Sums of squares for the gap of a 5-state chain with a matrix-product ground state

On an infinite chain with the states |0⟩, |1⟩, |2⟩, |3⟩, |4⟩, Ω has amplitudes ⋯A(s₁)A(s₂)⋯, where
A(0) = [[0,1,0], [0,0,2], [−1,0,0]]
A(1) = [[0,1,0], [0,0,−1], [−1,0,0]]
A(2) = [[0,0,1], [−1,0,0], [0,−1,0]]
A(3) = [[2,0,0], [0,1,0], [0,0,−2]]
A(4) = [[1,0,0], [0,−1,0], [0,0,1]]
In H = Σhᵢ, each h = P₁ + 3P₂ + P₃ acts on 2 adjacent sites. The P's project on the spans of these vectors:
P₁: |11⟩ + |24⟩; |00⟩ − |01⟩ − |10⟩ + |11⟩; |01⟩ − |10⟩ − |23⟩ + |42⟩; |01⟩ + |10⟩ + |11⟩ − |23⟩ − 2|42⟩; |00⟩ − |01⟩ − |11⟩ − |23⟩ + 2|24⟩ − 3|32⟩ − 2|42⟩
P₂: |34⟩ − |43⟩; |02⟩ − |12⟩ − 2|21⟩ − |34⟩; |02⟩ + 2|12⟩ + |33⟩ − |44⟩; 2|20⟩ − |21⟩ + |33⟩ − |34⟩ − |44⟩; |02⟩ + 2|12⟩ + 2|20⟩ + |21⟩ + |33⟩ + 2|44⟩
P₃: |22⟩ + |41⟩; |04⟩ + |14⟩ + |31⟩; |04⟩ − |14⟩ + |22⟩ + |40⟩; |22⟩ + |30⟩ − |31⟩ + |40⟩; |03⟩ + |04⟩ − |13⟩ − |14⟩ − |22⟩ − |40⟩; 3|03⟩ + 3|13⟩ − |14⟩ + 2|22⟩ + |30⟩ − 4|40⟩ − 3|41⟩
Bound the bulk gap Δ.

All bounds are rounded outwards (lower ones down, upper ones up). The percentage width comes from the printed bounds.

The entries of A(s₁)A(s₂) give the 2-site states that occur in Ω:
(1,1): −|02⟩ − |12⟩ − |20⟩ − |21⟩ + 4|33⟩ + 2|34⟩ + 2|43⟩ + |44⟩
(1,2): |03⟩ − |04⟩ + |13⟩ − |14⟩ − |22⟩ + 2|30⟩ + 2|31⟩ + |40⟩ + |41⟩
(1,3): 2|00⟩ − |01⟩ + 2|10⟩ − |11⟩ − 2|23⟩ + |24⟩ + 2|32⟩ + |42⟩
(2,1): −2|00⟩ − 2|01⟩ + |10⟩ + |11⟩ − 2|23⟩ − |24⟩ − |32⟩ + |42⟩
(2,2): −2|02⟩ + |12⟩ − |20⟩ − |21⟩ + |33⟩ − |34⟩ − |43⟩ + |44⟩
(2,3): −4|03⟩ + 2|04⟩ + 2|13⟩ − |14⟩ − |22⟩ + 2|30⟩ − |31⟩ − 2|40⟩ + |41⟩
(3,1): −2|03⟩ − |04⟩ − 2|13⟩ − |14⟩ + |22⟩ + 2|30⟩ + 2|31⟩ − |40⟩ − |41⟩
(3,2): −|00⟩ − |01⟩ − |10⟩ − |11⟩ − |23⟩ + |24⟩ + 2|32⟩ − |42⟩
(3,3): −|02⟩ − |12⟩ − 2|20⟩ + |21⟩ + 4|33⟩ − 2|34⟩ − 2|43⟩ + |44⟩
They span 9 of 25 dimensions. Products of length 2 span all 3×3 matrices and 3 sites have exactly 9 zero-energy states. So on any longer stretch those differ only by their end indices, and Ω is the infinite chain's only one.

The transfer map E(X) = ΣA(s)XA(s)ᵀ is [[5,2,1], [1,2,5], [2,1,5]] on X₁₁,X₂₂,X₃₃ and [[1,1,−1], [1,−3,−1], [−2,−1,−3]] on X₁₂,X₂₃,X₃₁ (likewise transposed). From (x + 4)²(x − 2)²(x − 8)(x² + x − 5)² = 0 its top eigenvalue is λ = 8, with left eigenvector L = diag(13, 7, 16) and right R = diag(1, 1, 1). The next in modulus is −4, so the correlation length is 1.44.

One site has density matrix [[57,15,0,0,0], [15,36,0,0,0], [0,0,36,0,0], [0,0,0,123,−13], [0,0,0,−13,36]]/288. A single mode Σₓe^(ikx)(Oₓ − ⟨O⟩)Ω is orthogonal to Ω, so Δ is at most its energy f/S, where f and S are the Fourier sums over all x of ⟨O₀†HOₓ⟩ and of the connected Cₓ = ⟨O₀†Oₓ⟩. Cₓ and S come from unrounded values. The 9 best distinct bounds from the |s⟩⟨t|, with k the best multiple of π/2 or π/3 for each O:
O | ⟨O⟩ | C₀, C₁, C₂ | f | k | S | Δ ≤
|0⟩⟨0| | 19/96 | 0.159, 23/9216, −1/2304 | 0.2761 − 0.06538 cos k | 0 | 0.1616 | 1.31
|0⟩⟨2| | 0 | 1/8, 59/2304, 23/4608 | 0.16840 − 0.0095369 cos k | 0 | 0.18956 | 0.839
|0⟩⟨3| | 0 | 41/96, −47/1152, 55/2304 | 0.5397 + 0.1032 cos k | π | 0.6063 | 0.720
|0⟩⟨4| | 0 | 1/8, −25/2304, 31/9216 | 0.1652 + 0.01689 cos k | π | 775/4896 | 0.937
|1⟩⟨2| | 0 | 1/8, −5/1152, 5/18432 | 0.202 + 0.0255 cos k | π | 59/432 | 1.30
|3⟩⟨0| | 0 | 19/96, −47/1152, 55/2304 | 0.2806 − 0.01718 cos k | π | 0.3772 | 0.790
|3⟩⟨1| | 0 | 1/8, −13/576, 0.0117 | 0.179 − 0.0295 cos k | π | 0.205 | 1.02
|3⟩⟨2| | 0 | 1/8, −35/1152, 0.0211 | 0.1850 − 0.02356 cos k | π | 0.2704 | 0.772
|3⟩⟨4| | −13/288 | 0.123, 0.0513, 29/1296 | 0.1774 + 0.02481 cos k | 0 | 0.2938 | 0.689
Optimizing a plane wave of one tensor B that replaces the A's on 1, 2, 3 sites (36, 180, 900 parameters, 6 s) gives Δ ≤ 0.246, 0.206, 0.199 at k = π.

Lower bounds. Let εₘ be the least nonzero level of m consecutive terms with open ends. Terms more than 1 apart commute, so their products are ≥ 0, and ‖h‖ ≤ 3. Squaring the block and adding its translates, as Knabe did, then gives Δ ≥ (mεₘ − 3)/(m − 1), which no length below makes positive. More flexibly, a semidefinite program makes Σᵢⱼhᵢhⱼ/(m − |i − j|) − γΣhᵢ/m + Y⊗1 − 1⊗Y ≥ 0 on the block, where Y acts on the excited states of m − 1 terms, within each class of strings that they connect. Over all translates Y cancels and only distant products are missing, so H² ≥ γH and Δ ≥ γ.
m | largest matrix | εₘ ≥ | unknowns in Y | γ | seconds
2 | 42 | 0.1421 | 51 | fails (≈ −0.73) | 0.07
3 | 209 | 0.1823 | 2301 | 0.0993 | 6

What mattered at m = 3. Each version of that inequality is limited by a worst block state (uncertified), whose products at distance 0, 1, … add up to about the best γ, in units of its energy. With Y = 0 it has 29, 51, 20% of its energy on successive terms, whereas Y forces equal shares.
version | % of its energy in the leading parts of h | products by distance | γ
Y = 0 | P₂: 50, P₃: 35, P₁: 15 | 2.002, −2.530, 0.076 | none
no products beyond distance 1 | P₁: 35, P₂: 33, P₃: 32 | 1.657, −1.972 | none
full | P₃: 37, P₁: 33, P₂: 30 | 1.5950, −1.6206, 0.1249 | 0.0993
The best trial state puts 26, 40, 34% of its energy in P₁, P₂, P₃.

So 0.0993 ≤ Δ ≤ 0.199, a width of 50% of the upper bound. A ring of 6 sites has gap 0.199 (uncertified).